Lattice gas on the hyperkagome lattice, with V₁, V₂, W₁ and W₂

The infinite hyperkagome lattice has sites (1,−1,−1), (2,0,−1), (−1,1,−1), (1,0,0), (0,1,0), (−1,2,0), (−1,−1,1), (0,0,1), (2,2,1), (0,−1,2), (2,1,2), (1,2,2), repeated with periods (4,0,0), (0,4,0) and (0,0,4), with metric R² = x² + y² + z². Each site has an occupation n = 0 or 1, and H = Σ V nᵢnⱼ + Σ W nᵢnⱼnₖ, counting each pair once, with couplings labelled by symmetry class. W₁ acts on every image of the equilateral triangle (1,0,0), (0,1,0), (0,0,1) (2/3 per site). W₂ acts on every image of the triangle (2,0,−1), (1,0,0), (0,1,0) (2 per site).

class | R² | example | pairs per site
1 | 2 | (1,0,0) to (0,1,0) | 2
2 | 6 | (2,0,−1) to (0,1,0) | 2

Bound the least energy per site E₀ at each density θ from 0 to 1, for (V₁, V₂, W₁, W₂) = (10, −7, 1, −1) and (−20, 10, 3, 2).

With spatial averages θ = ⟨n⟩, P = ⟨nᵢnⱼ⟩ and T = ⟨nᵢnⱼnₖ⟩, the energy per site is E = 2V₁P₁ + 2V₂P₂ + (2/3)W₁T₁ + 2W₂T₂. An inequality that holds in every state of a small cluster can be averaged over all the cluster's symmetry images. That makes it a linear constraint on these moments in any configuration, periodic or not. Below, a, b, c, … are the values on a cluster's sites, in order, and brackets give the classes of their pairs. Coexisting domains of two structures attain the chord between their points (θ, E). Kanamori's method proves a chord to be E₀ by writing E minus the chord as a sum of nonnegative terms.

For (10, −7, 1, −1), E = 20P₁ − 14P₂ + (2/3)T₁ − 2T₂. A search of periodic cells suggests these structures, with moments (θ, P₁, P₂, T₁, T₂):
I: the empty lattice; (0, 0, 0, 0, 0); E = 0
II: particles only where 2x + z ≡ 0, 3 mod 4 (12-site cell, space group P4₁2₁2); (1/3, 0, 1/3, 0, 0); E = −14/3
III: vacancies only where 2x + z ≡ 0, 3 mod 4 (12-site cell, space group P4₁2₁2); (2/3, 1/3, 2/3, 0, 1/3); E = −10/3
IV: the full lattice; (1, 1, 1, 1, 1); E = 14/3

On the pair a (2,0,−1), b (0,1,0) [in class 2], L₁ = ⟨b(1−a)⟩ = θ − P₂ ≥ 0.
On the triangle a (2,0,−1), b (1,0,0), c (0,1,0) [ab in class 1; abc in T₂], L₂ = ⟨ab(1−c)⟩ = P₁ − T₂ ≥ 0.
Chord I–II is exact, as E + 14θ = 14L₁ + 2L₂ + 18P₁ + (2/3)T₁ ≥ 0.
On (1,0,0), (0,1,0), (0,0,1) [all pairs in class 1], the integer N = a+b+c has ⟨N⟩ = 3θ and ⟨N²⟩ = 3θ + 6P₁, so (N−1)(N−2) ≥ 0 gives L₃ = 1 − 3θ + 3P₁ ≥ 0.
Chord II–III is exact, as E − (4θ − 6) = 14L₁ + 2L₂ + 6L₃ + (2/3)T₁ ≥ 0.
On (1,0,0), (0,1,0) [in class 1], L₄ = ⟨(1−a)(1−b)⟩ = 1 − 2θ + P₁ ≥ 0.
On (1,0,0), (0,1,0), (0,0,1) [all pairs in class 1; abc in T₁], ⟨a(1−b)(1−c) + b(1−a)(1−c) + c(1−a)(1−b)⟩ = 3θ − 6P₁ + 3T₁, so L₅ = θ − 2P₁ + T₁ ≥ 0.
Chord III–IV is exact, as E − (24θ − 58/3) = 14L₁ + 2L₂ + (58/3)L₄ + (2/3)L₅ ≥ 0.

So at chemical potential μ the ground state has θ = 1/3 for −14 < μ < 4 and θ = 2/3 for 4 < μ < 24. A linear program at fixed θ also bounds E₀, starting from the range that the one-site moment leaves each term alone (Fréchet's inequalities). The table gives its bound at the θ of II and III as larger clusters are admitted, and the worst gap there, relative to the 454/81 by which III beats a random arrangement with the same θ, which has E = 184/81.

θ | 1/3 | 2/3 | gap
each term alone (Fréchet) | −16/3 | −4 | 12%
plus L on ≤ 3 sites | −14/3 | −10/3 | 0

For (−20, 10, 3, 2), E = −40P₁ + 20P₂ + 2T₁ + 4T₂. The candidates are:
I: θ = 0, E = 0
V: particles only at (3,2,0), (3,3,1), (0,3,2), (2,0,3), (3,1,3), (1,3,3), with periods (4,0,0), (0,4,0), (0,0,4) (12-site cell, space group R32); (1/2, 1/4, 0, 0, 0); E = −10
IV: θ = 1, E = −14

On (2,0,−1), (1,0,0), (0,1,0) [ab, bc in class 1; ac in 2], (a−b+c)(a−b+c−1) ≥ 0 gives L₆ = θ − 2P₁ + P₂ ≥ 0.
Chord I–V is exact, as E + 20θ = 2L₅ + 18L₆ + 2P₂ + 4T₂ ≥ 0.
On the sites of L₁, L₇ = ⟨(1−a)(1−b)⟩ = 1 − 2θ + P₂ ≥ 0.
On (2,0,−1), (1,0,0), (0,1,0) [ab, bc in class 1; abc in T₂], L₈ = ⟨b(1−a)(1−c)⟩ = θ − 2P₁ + T₂ ≥ 0.
Chord V–IV is exact, as E − (−8θ − 6) = 2L₅ + 14L₆ + 6L₇ + 4L₈ ≥ 0.
So θ = 1/2 for −20 < μ < −8. At θ = 1/2 the linear program's bound, with Fréchet's inequalities always kept, drops from −10 to −17 without L₆. No other single L matters there.

The searches whose results were kept took 0.3 s.